Free energy of the Ising model with couplings of both signs on the hexagonal close-packed lattice with two types of bond

The infinite hexagonal close-packed lattice has sites A and B in each cell (x,y,z). With a bare letter meaning cell 0, the bonds of type 1 are the translates of A–A(1,0,0), A–A(0,1,0), A–A(1,−1,0), A–B, A–B(1,0,0), A–B(0,1,0), B–B(1,0,0), B–B(0,1,0) and B–B(1,−1,0); those of type 2 are the translates of A–B(0,0,−1), A–B(1,0,−1) and A–B(0,1,−1). Each site has a spin + or −, and δᵢⱼ is 1 for equal spins and 0 otherwise. The Boltzmann weight has a factor (11/10)^δᵢⱼ for each bond of type 1 and (3/5)^δᵢⱼ for each bond of type 2. Up to a shift of the energy's zero, that is H = −ΣJσᵢσⱼ with βJ₁ = 0.048 and βJ₂ = −0.255. Z sums these weights on a box of N sites with free boundaries. Bound p = lim (ln Z)/N, which is −βf per site.

Bounds are rounded outwards (lower ones down, upper ones up). Gaps and percentages come from the printed numbers.

Label sublattices by z mod 2, and give the states +, − independent probabilities (1/6, 5/6) on A₀ and B₀; (5/6, 1/6) on A₁ and B₁. By Gibbs–Bogoliubov, p is at least any state's entropy plus its mean log weight, here 0.45056 + (13/4) ln(11/10) + (5/12) ln(3/5), so p ≥ 0.5474.

Order the sites by z, then y, then x, then letter, and write the weight as a product of one factor W per site, which depends on that site and on a few earlier ones, its shield. Summing over the last site turns its W into a number R(shield), and so on backwards, so each site multiplies Z by between min R and max R. Moving a positive factor from some sites in one W to their translates in another leaves p unchanged, and can make R more even. Each site is numbered 0, and its shield 1, 2, … is the first k of its list.
A: A(−1,0,0), A(1,−1,0), A(0,−1,0), B(0,1,−1), B(1,0,−1), B(0,0,−1), B(1,1,−1), B(0,2,−1), B(−1,2,−1), B(−1,1,−1), B(2,0,−1), B(1,−1,0), B(−1,0,0), B(2,−1,0)
B: A, B(−1,0,0), A(−1,0,0), B(1,−1,0), B(0,−1,0), A(0,−1,0), B(2,−1,0), A(1,−1,0), B(−1,−1,0), B(1,−2,0), B(−2,0,0), B(2,−2,0), B(0,1,−1), B(0,−2,0)
Shield states are listed up to reversing all spins.

With nothing moved, only the sites that interact with site 0 matter.
A: W = (11/10)^(δ₀₁ + δ₀₂ + δ₀₃) · (3/5)^(δ₀₄ + δ₀₅ + δ₀₆). The 32 sums run from R(+++++−) = 0.479 + 0.600 = 1.079 to R(+++−−−) = 1.331 + 0.216 = 1.547.
B: W = (11/10)^(δ₀₁ + δ₀₂ + δ₀₃ + δ₀₄ + δ₀₅ + δ₀₆), so R(++++++) = 1.772 + 1 = 2.772, R(+++++−) = R(++++−+) = R(+++−++) = R(++−+++) = R(+−++++) = R(+−−−−−) = 1.611 + 1.100 = 2.711, R(+++−−−) = R(++−+−−) = R(++−−+−) = R(++−−−+) = R(+−++−−) = R(+−+−+−) = R(+−+−−+) = R(+−−++−) = R(+−−+−+) = R(+−−−++) = 2×1.331 = 2.662, and otherwise R = 2.674.
Hence, rounding outwards, 1.079 × 2.662 ≤ e^(2p) ≤ 1.547 × 2.772, and 0.527 ≤ p ≤ 0.728.

At k = 6, move factors from 3,6 of A to 0,4 of A; 4,5 of A to 0,4 of B; 4,6 of A to 0,5 of B and 5,6 of A to 0,2 of B.
A: W = (11/10)^(δ₀₁ + δ₀₂ + δ₀₃) · (3/5)^(δ₀₄ + δ₀₅ + δ₀₆) · (15/16)^(δ₀₄ − δ₃₆) · (8/9)^(δ₄₅ + δ₅₆) · (7/8)^δ₄₆. The 32 sums run from R(++−+++) = 0.1694 + 0.7605 = 0.9299 to R(+++−−+) = 0.757 + 0.320 = 1.077.
B: W = (11/10)^(δ₀₁ + δ₀₂ + δ₀₃ + δ₀₄ + δ₀₅ + δ₀₆) · (9/8)^(δ₀₂ + δ₀₄) · (8/7)^δ₀₅. The 32 sums run from R(+++−−+) = 1.647 + 1.556 = 3.203 to R(++++++) = 2.562 + 1 = 3.562.
Hence, rounding outwards, 0.9298 × 3.202 ≤ e^(2p) ≤ 1.078 × 3.563, and 0.545 ≤ p ≤ 0.673.

Next, arbitrary moved factors are optimized for each side separately, the lower one by a local search. The upper bound is then the Markov entropy decomposition, which replaces the entropy per site by that of a site given its shield. Gaps are relative to Δ = p − 0.5245, the gain over uniformly random states, which is 0.0695 at the midpoint of the best bounds.
k | shield states | p ≥ | p ≤ | gap/Δ | time
6 | 64 | 0.563 | 0.632 | 99.3% | 0.1 s
7 | 128 | 0.566 | 0.625 | 85% | 0.2 s
8 | 256 | 0.570 | 0.621 | 73% | 0.2 s
9 | 512 | 0.572 | 0.618 | 66% | 0.3 s
10 | 1,024 | 0.576 | 0.614 | 55% | 0.7 s
11 | 2,048 | 0.579 | 0.610 | 45% | 2 s
12 | 4,096 | 0.580 | 0.609 | 42% | 2 s
13 | 8,192 | 0.581 | 0.607 | 37% | 9 s
14 | 16,384 | 0.582 | 0.606 | 35% | 17 s

The Bethe approximation, 0.5781, lies 5.6% of Δ below the best lower bound. At k = 9, the upper bound is 0.728 with nothing moved, no better with one-site factors, 0.619 with pairs, no better with triples and 0.618 with four-site factors, as with all factors.

The local distribution that attains the k = 14 upper bound has, uncertified, ⟨δᵢⱼ⟩ = 0.637 on type 1 and ⟨δᵢⱼ⟩ = 0.303 on type 2, against 0.722 and 0.278 in the product state. With the weight (3/5)^(δᵢⱼ) changed to w^(δᵢⱼ), the bounds on p are these.
w | product state ≥ | k = 9 ≥ | k = 9 ≤
1/4 | 0.435 | 0.214 | 0.441
2/5 | 0.458 | 0.381 | 0.489
1/2 | 0.491 | 0.479 | 0.547
3/5 | 0.547 | 0.572 | 0.618
2/3 | 0.604 | 0.632 | 0.669
3/4 | 0.691 | 0.705 | 0.732
5/6 | 0.770 | 0.776 | 0.795